Two-dimensional He: bounding the mean square distance from the nucleus from both sides by a moment bootstrap

Electrons 1 and 2 move in the xy plane around a fixed nucleus of charge 2. Their distances from it are a and b, and from each other u, and ∇ acts on the coordinates of both. E is the ground-state energy. In atomic units
  H = −∇²/2 + V, with V = −2/a − 2/b + 1/u.
Take it as known from a trial state that E ≤ −11.899. The trial state's other means are not bounds, however. The task is to bound the mean square distance from the nucleus in the exact state, without a basis set.

Use Hylleraas's coordinates s = a + b, t = a − b and u. Let p = ab, and let c = (a² + b² − u²)/(2ab) be the cosine of the angle at the nucleus. So V = 1/u − 2s/p, and the configurations are |t| ≤ u ≤ s. The lowest state is unique and has no nodes, so it is a function of s, t and u that is even in t. With Δ = ∇²,
  |∇s|² = 2, |∇t|² = 2, |∇u|² = 2, ∇s·∇t = 0, ∇s·∇u = s(1 − c)/u, ∇t·∇u = t(1 + c)/u, Δs = s/p, Δt = −t/p, Δu = 2/u.
The quantity to bound is the mean of O = s²/4 + t²/4. In the trial state, which comes from a large variational calculation, this mean is about 0.150 (computed).

Let ψ be the lowest state, ⟨X⟩ the mean of X with weight |ψ|², and g = ∇ ln ψ. For any function f, ⟨f(H − E)⟩ = 0, which after integrating by parts reads
  ⟨f|g|²/2 + f(V − E) − Δf/4⟩ = 0.
For any vector field Y, integrating by parts gives
  ⟨Y·g + div Y/2⟩ = 0,
where div(h∇v) = ∇h·∇v + hΔv. Here Y and ∇f must stay bounded near the charges, have no jumps, and grow at most like a power, so that no boundary term is left. The bootstrap keeps a few of these identities, forgets that they come from a wave function, and allows any probability distribution of the configuration and of g that satisfies them. The bound is the most extreme mean of any allowed distribution. An identity that this distribution already satisfies can't improve it alone. One that it violates may not either, if other distributions tie with it. To prove a bound, add the identities with multipliers, so that f and Y become sums, and κ multiplies the virial theorem, ⟨|g|²/2 − V′/2⟩ = 0, where V′ is the derivative of V with respect to a dilation, which multiplies each term by its degree in length. Completing the square in g gives
  ⟨f(V − E) − κV′/2 − Δf/4 + div Y/2 − |Y|²/(2(f + κ))⟩ ≤ 0, provided that f ≥ 0 and f + κ ≥ 0.
As f ≥ 0, this stays true with E raised to −11.899. Call the function in these brackets U. Then if O + U ≥ C everywhere, ⟨O⟩ ≥ C, and if O − U ≤ C everywhere, ⟨O⟩ ≤ C. “Proved” means that this was verified rigorously for all configurations by Bernstein subdivision. Proved bounds are rounded outwards. Limits are for ε → 0⁺, and a vanishing probability can still add to a mean that is large there. The distributions are rounded, so they meet even the kept identities only to within about 3% of their terms.

Each round scans a list of 25 simple identities for single additions, taking each f with its matching Y. It also looks for groups, by adding all the identities up to some degree and, if they gain, dropping the least useful in turn. It sets aside additions that gain too little, are numerically doubtful, or would bring more than 8 new identities or 18 in all. Of the rest it keeps the one with the largest estimate of ln(old gap/new gap)/(n + 1), even if another has a better bound. Here n is the number of identities added, and the gap is to the trial state's mean of O. Any other additions shown are picked afterwards, and only if their bounds are worse and don't nearly tie. The tests on the distributions also come afterwards, and play no part in the choice.

First the lower bound. Start with (1) and (2):
  (1) f = 1: ⟨|g|²⟩/2 + ⟨1/u⟩ − 2⟨s/p⟩ − E = 0.
  (2) Y = ∇s: ⟨∇s·g⟩ + ⟨s/p⟩/2 = 0.
With f = 0.007 and Y = 0.03∇s, ⟨O⟩ ≥ 0.013 is proved.
The allowed distribution with the smallest ⟨O⟩ is about this one (computed), which no wave function has:
  probability 1 at s = 0.244, t = 0, u = 0.244 (in line on opposite sides of the nucleus), with g = −4.29∇s

Round 1. Some of the candidate identities, tested on this distribution with E = −11.899:
  (3) The virial theorem, from ⟨[H, G]⟩ = 0 for the generator G of dilations: ⟨|g|²⟩/2 + ⟨1/u⟩/2 − ⟨s/p⟩ = 0.
    Here the left side is 18.4 + 2.0 − 16.4 ≈ 4.0.
  (4) Y = ∇u: ⟨∇u·g⟩ + ⟨1/u⟩ = 0.
    Here the left side is −8.58 + 4.10 ≈ −4.48.
  (5) Y = t∇t: ⟨t∇t·g⟩ + 1 − ⟨t²/p⟩/2 = 0.
    Here the left side is 0 + 1.00 + 0 ≈ 1.00.
  (6) f = s: ⟨s|g|²⟩/2 + ⟨s/u⟩ − ⟨s/p⟩/4 − 2⟨s²/p⟩ − E⟨s⟩ = 0.
    Here the left side is 4.49 + 1.00 − 4.10 − 8.00 + 2.90 ≈ −3.71.
  (7) Y = s∇s: ⟨s∇s·g⟩ + 1 + ⟨s²/p⟩/2 = 0.
    Here the left side is −2.09 + 1.00 + 2.00 ≈ 0.91.
  (8) f = u: ⟨u|g|²⟩/2 − ⟨1/u⟩/2 + 1 − 2⟨su/p⟩ − E⟨u⟩ = 0.
    Here the left side is 4.49 − 2.05 + 1.00 − 8.00 + 2.90 ≈ −1.66.
  (9) Y = u∇s: ⟨u∇s·g⟩ + ⟨s(1 − c)/u⟩/2 + ⟨su/p⟩/2 = 0.
    Here the left side is −2.09 + 1.00 + 2.00 ≈ 0.91.
Adding identities to those kept so far would give (computed):
  (3): ⟨O⟩ ≥ 0.020
  (3), (4), (5), (6) and (7): ⟨O⟩ ≥ 0.083
  (8) and (9): ⟨O⟩ ≥ 0.033
Keep (3), (4), (5), (6) and (7). Leaving one of them out would give, for example (computed):
  (3), (4), (5) and (6) alone: ⟨O⟩ ≥ 0.034
  (4), (5), (6) and (7) alone: ⟨O⟩ ≥ 0.052
With f = 0.0005 + 0.012s, Y = (0.04 + 0.08s)∇s + 0.032t∇t − 0.005∇u and κ = 0.016, ⟨O⟩ ≥ 0.081 is proved.
The allowed distribution with the smallest ⟨O⟩ is about this one (computed), which no wave function has:
  probability 0.77 at s = 0.583, t = 0, u = 0.348 (73° apart as seen from the nucleus), with g = −3.69∇s + 0.21∇u
  probability 0.23 at s = 0.475, t = 0.253, u = 0.253 (in line on the same side of the nucleus), with g = −3.51∇s − 0.36∇t + 0.23∇u
  probability 2.8ε at s = 0.2 + ε, t = 0.2, u = 0.2 (electron 2 at the nucleus, in line on the same side of the nucleus), with g = −2.96∇s − 0.34∇t + 0.26∇u
  probability 0.29ε at s = 0.8 + ε, t = 0.8, u = 0.8 (electron 2 at the nucleus, in line on the same side of the nucleus), with g = −3.98∇s − 0.98∇t + 0.19∇u

Round 2. Some of the candidate identities, tested on this distribution with E = −11.899:
  (10) Y = u∇u: ⟨u∇u·g⟩ + 2 = 0.
    Here the left side is −1.08 + 2.00 ≈ 0.92.
  (11) Y = s∇u: ⟨s∇u·g⟩ + ⟨s(3 − c)/u⟩/2 = 0.
    Here the left side is −1.82 + 2.18 ≈ 0.36.
  (12) f = u²: ⟨u²|g|²⟩/2 − 2 + ⟨u⟩ − 2⟨su²/p⟩ − E⟨u²⟩ = 0.
    Here the left side is 1.37 − 2.00 + 0.33 − 2.82 + 1.28 ≈ −1.84.
  (13) Y = u²∇u: ⟨u²∇u·g⟩ + 3⟨u⟩ = 0.
    Here the left side is −0.375 + 0.978 ≈ 0.603.
  (14) Y = t²∇u: ⟨t²∇u·g⟩ + ⟨t²(2 + c)/u⟩ = 0.
    Here the left side is −0.004 + 0.175 ≈ 0.171.
  (15) Y = st∇t: ⟨st∇t·g⟩ + ⟨s⟩ − ⟨st²/p⟩/2 = 0.
    Here the left side is −0.007 + 0.558 − 0.384 ≈ 0.167.
  (16) f = s²: ⟨s²|g|²⟩/2 − 1 + ⟨s²/u⟩ − ⟨s²/p⟩/2 − 2⟨s³/p⟩ − E⟨s²⟩ = 0.
    Here the left side is 3.97 − 1.00 + 0.96 − 2.97 − 6.00 + 3.73 ≈ −1.31.
  (8) as above.
    Here the left side is 4.13 − 1.56 + 1.00 − 8.21 + 3.88 ≈ −0.76.
  (9) as above.
    Here the left side is −2.32 + 0.46 + 2.05 ≈ 0.19.
  (17) Y = s²∇s: ⟨s²∇s·g⟩ + 2⟨s⟩ + ⟨s³/p⟩/2 = 0.
    Here the left side is −2.23 + 1.12 + 1.50 ≈ 0.39.
Adding identities to those kept so far would give (computed):
  (11): ⟨O⟩ ≥ 0.085
  (8) and (9): ⟨O⟩ ≥ 0.084
  (10), (11), (12), (13), (14), (15), (16) and (17): ⟨O⟩ ≥ 0.110
  (9): no gain (meaning under about 1% of what is left to gain)
Keep (10), (11), (12), (13), (14), (15), (16) and (17). Leaving one of them out would give, for example (computed):
  (10), (11), (12), (13), (14), (15) and (16) alone: ⟨O⟩ ≥ 0.093
  (10), (11), (12), (13), (14), (16) and (17) alone: ⟨O⟩ ≥ 0.105
With f = 0.0005 + 0.0347s + 0.016s² − 0.004u², Y = (0.0795 + 0.17s + 0.08s²)∇s + (0.016t + 0.03st)∇t + (−0.015 − 0.035s + 0.05u + 0.04t² − 0.04u²)∇u and κ = 0.03, ⟨O⟩ ≥ 0.107 is proved.
One more round was tried, but did not end in a better proved bound.

Now the upper bound. Start with (1) and (2).
No bound is found with these alone, so the search first adds (7), (15), (16), (17) and (18):
  (18) f = t²: ⟨t²|g|²⟩/2 − 1 + ⟨t²/u⟩ + ⟨t²/p⟩/2 − 2⟨st²/p⟩ − E⟨t²⟩ = 0.
With f = 0.00001 + 0.105s² + 0.03t² and Y = (0.0008 + 0.072s + 0.3s²)∇s − 0.243st∇t, ⟨O⟩ ≤ 0.246 is proved.

Round 1. Adding identities to those kept so far would give (computed):
  (10): ⟨O⟩ ≤ 0.219
  (6) and (8): ⟨O⟩ ≤ 0.204
  (3): no gain
  (4): ⟨O⟩ ≤ 0.224
Keep (6) and (8). Leaving one of them out would give, for example (computed):
  (8) alone: ⟨O⟩ ≤ 0.239
  (6) alone: ⟨O⟩ ≤ 0.223
With f = 0.01024 − 0.06s + 0.008u + 0.1443s² + 0.028t² and Y = (0.0115 − 0.093s + 0.46s²)∇s − 0.23st∇t, ⟨O⟩ ≤ 0.207 is proved.
The allowed distribution with the largest ⟨O⟩ is about this one (computed), which no wave function has:
  probability 0.52 at s = 0.78, t = 0.02, u = 0.55 (90° apart as seen from the nucleus), with g = −3.93∇s + 0.064∇t
  probability 0.28 at s = 0.748, t = 0.584, u = 0.748 (in line on opposite sides of the nucleus), with g = −3.23∇s + 1.63∇t
  probability 0.2 at s = 0.714, t = 0.592, u = 0.714 (in line on opposite sides of the nucleus), with g = −3.18∇s + 1.72∇t
  probability 1.7ε at s = 0.27 + ε, t = 0.27, u = 0.27 (electron 2 at the nucleus, in line on the same side of the nucleus), with g = −2.27∇s + 1.91∇t
  probability 0.77ε at s = 0.2 + ε, t = 0, u = ε (electrons 1 and 2 together), with g = −2.82∇s
  probability 0.33ε at s = 0.44 + ε, t = 0.44, u = 0.44 (electron 2 at the nucleus, in line on the same side of the nucleus), with g = −2.88∇s + 2.15∇t
  probability 0.0076ε² at s = 3/ε, t = 1/ε, u = 2/ε (both far away, 76° apart as seen from the nucleus), with g = −3.12∇s + 0.52∇t

Round 2. Some of the candidate identities, tested on this distribution with E = −11.899:
  (9) as above.
    Here the left side is −4.51 + 0.85 + 4.05 ≈ 0.39.
  (3) as above.
    Here the left side is 14.3 + 1.2 − 14.1 ≈ 1.4.
  (4) as above.
    Here the left side is −5.96 + 2.37 ≈ −3.59.
  (11) as above.
    Here the left side is −4.51 + 2.22 ≈ −2.29.
Adding identities to those kept so far would give (computed):
  (9): ⟨O⟩ ≤ 0.197
  (3) and (9): ⟨O⟩ ≤ 0.190
  (4): ⟨O⟩ ≤ 0.199
  (3): ⟨O⟩ ≤ 0.200
  (11): ⟨O⟩ ≤ 0.199
Keep (3) and (9). With f = 0.01137 − 0.07s + 0.017u + 0.156s² + 0.026t², Y = (0.031 − 0.118s + 0.034u + 0.5s²)∇s − 0.23st∇t and κ = 0.01, ⟨O⟩ ≤ 0.191 is proved.
One more round was tried, but did not end in a better proved bound.

Together, 0.107 ≤ ⟨O⟩ ≤ 0.191.